Weighted clusters for a compass–Γ-type model on the star lattice, K = (−1, −1), Γ = 0.2

Spins 1/2 with Pauli matrices σ = (X, Y, Z) sit on the infinite star lattice (3.12²). Its 2D cell has six sites (A1 to A6), and A4(0,−1) is A4 shifted by (0,−1) cells. Each cell's nine bonds form two symmetry classes:
class 1, K₁ = −1: x-bonds A1–A2, A1–A6, A2–A6, A3–A4, A3–A5, A4–A5 (making triangles)
class 2, K₂ = −1: y-bonds A1–A4(0,−1), A2–A3, A5–A6(1,0) (making dimers)
H = Σ K σᵞᵢσᵞⱼ + Γ Σ (σᵅᵢσᵝⱼ + σᵝᵢσᵅⱼ) counts each bond once, with Γ = 0.2. Here γ is the bond's own axis, and α and β are the other two. Bound the ground-state energy per site, e.

Bounds are rounded outwards (lower ones down, upper ones up). Gaps and percentages come from the printed numbers.

Let k₁, k₂ be the means of ⟨σᵞσᵞ⟩ over each class and g₁, g₂ those of ⟨σᵅσᵝ + σᵝσᵅ⟩ over each class. Then e = −k₁ − 0.5 k₂ + 0.2 g₁ + 0.1 g₂. One bond is diagonal in Bell states, with levels 1, 1, −1.4, −0.6. Term by term, e ≥ −(3/2) × 1.4 = −2.1000.

Any state bounds e from above. These repeat a unit along the given cell vectors, perhaps with commuting or disjoint gates on top, so that interval arithmetic can evaluate them on the infinite lattice.
optimized unit | repeated by | e ≤
six unentangled spins | (1,0) (0,1) | −1.0107
six spins with 9 commuting gates exp(−iθSᶻSᶻ), one a bond, in local axes | (1,0) (0,1) | −1.1163
one 15-site and one 9-site cluster | (2,−2) (1,1) | −1.1148
one 12-site cluster joined by three 4-site gates | (1,0) (1,−2) | −1.1531

For Anderson's cluster bound, spread one cell's total couplings, −6 for k₁, −3 for k₂, 1.2 for g₁ and 0.6 for g₂, over the matching terms in a cluster, to make an operator W. Averaged over its symmetry copies, ⟨W⟩ = 6e in the ground state, so e ≥ λ/6 for its lowest eigenvalue λ. The weights can be tuned, and other terms added with weights that cancel over equivalent places, since neither changes that average. These are five of 25 clusters tried with tuned weights, each the best trade-off of bound and simplicity in its size range, except II, picked as a weaker contrast:
I, a class-2 bond with three of its four neighbours: A1, A4(0,−1), A6, A2, A3(0,−1)
II, a class-1 triangle with its three neighbours: A1, A2, A6, A3, A4(0,−1), A5(−1,0)
III, a class-2 bond with its four neighbours and one further site: A1, A4(0,−1), A6, A2, A3(0,−1), A5(0,−1), A3
IV, A1 with its three neighbours and four further sites: A1, A4(0,−1), A2, A6, A3(0,−1), A5(0,−1), A3, A5(−1,0)
V, A1 with two of its three neighbours and eight further sites: A1, A2, A6, A3, A5(−1,0), A5, A3(−1,0), A4, A4(−1,0), A2(−1,0), A6(1,0)

The table has certified lower bounds on e, with the number of free weights in brackets. The gap is from a row's best bound to the best trial state's energy, relative to that energy's magnitude, 1.1531.
cluster | sites | bonds by class | equal weights | tuned weights | added pair terms | added four-site terms | gap | seconds
I | 5 | 4+1 | −1.3427 | −1.2504 (6) | −1.2035 (60) | −1.2007 (159) | 4.1% | 1
II | 6 | 3+3 | −1.2647 | none free | −1.2189 (3) | none free | 5.7% | 0.2
III | 7 | 6+2 | −1.3083 | −1.2028 (12) | −1.1801 (138) | not run | 2.3% | 12
IV | 8 | 6+3 | −1.2959 | −1.1998 (8) | −1.1748 (82) | not run | 1.9% | 7
V | 11 | 9+4 | −1.2715 | −1.1882 (10) | not run | not run | 3.0% | 10
On IV, tuned weights close 67% of the gap from −1.2959 and added pair terms 18%. The 5 sites of I beat the 6 of II by 0.0182.

Number the sites of V from 1 to 11. Each row's terms share its weight evenly.
for | terms | equal weight | mean in a ground state of that W | tuned weight
k₁ | 1–2, 1–3 | −4/3 | 0.896 | −0.58
k₁ | 2–3 | −2/3 | 0.834 | −2.54
k₁ | 4–6, 5–7 | −4/3 | 0.700 | −2.18
k₁ | 4–8, 5–9 | −4/3 | 0.904 | −2.02
k₁ | 6–8, 7–9 | −4/3 | 0.743 | 1.32
k₂ | 2–4, 3–5 | −1.5 | 0.324 | −2.93
k₂ | 6–11, 7–10 | −1.5 | 0.653 | −0.07
g₁ | 1–2, 1–3 | 4/15 | −0.507 | 0.51
g₁ | 2–3 | 2/15 | −0.336 | 0.15
g₁ | 4–6, 5–7 | 4/15 | −0.272 | 0.12
g₁ | 4–8, 5–9 | 4/15 | −1.176 | 0.11
g₁ | 6–8, 7–9 | 4/15 | −0.357 | 0.31
g₂ | 2–4, 3–5 | 0.3 | −0.476 | 0.57
g₂ | 6–11, 7–10 | 0.3 | −1.591 | 0.03
Equal weights let k₁ be 0.700 on 4–6 but 0.904 on the equivalent 4–8. Tuning gives these two terms the weights −1.1 and −1.0, and both means become 0.782 in a mixture of the tuned W's lowest states. With these rounded weights, interval Cholesky factorization proves W ≥ −7.1291, so e ≥ −1.1882.

The best lower bound is the table's entry for IV with added pair terms, whose certificate isn't printed. So −1.1748 ≤ e ≤ −1.1531, which is 0.1424 to 0.1641 below the unentangled state's −1.0107. Diagonalizing 12 sites with periods (1,0) (1,−2) gives an uncertified −1.1669.
uncertified mean | optimum of cluster IV | best trial state | difference × coefficient in e
k₁ | 0.8016 | 0.8278 | −0.0262
k₂ | 0.3655 | 0.3137 | 0.0259
g₁ | −0.5875 | −0.5483 | 0.0078
g₂ | −0.7298 | −0.5884 | 0.0141
The last column adds up to 0.0216, which differs from cluster IV's gap of 0.0217 owing to rounding.

Retuning cluster IV, without added terms, at other values of Γ gives these bounds, beside its uncertified means:
Γ | e ≥ | k₁ | k₂ | g₁ | g₂
−0.4 | −1.4397 | 0.68 | 0.49 | 0.77 | 1.05
−0.2 | −1.1998 | 0.78 | 0.42 | 0.63 | 0.84
0 | −1.0642 | 0.93 | 0.26 | 0.0001 | −0.06
0.4 | −1.4397 | 0.68 | 0.49 | −0.77 | −1.05
0.6 | −1.7093 | 0.62 | 0.52 | −0.83 | −1.12
1 | −2.2827 | 0.54 | 0.55 | −0.89 | −1.15
Used as a trial state at another Γ, the original ground state has energy e + (g₁ + 0.5 g₂)(Γ − 0.2), which can't be below that row's bound. Since e ≤ −1.1531, Γ = 0.6 gives g₁ + 0.5 g₂ ≥ (−1.7093 + 1.1531)/0.4 ≥ −1.391 and Γ = 0 gives g₁ + 0.5 g₂ ≤ (−1.0642 + 1.1531)/(−0.2) ≤ −0.444.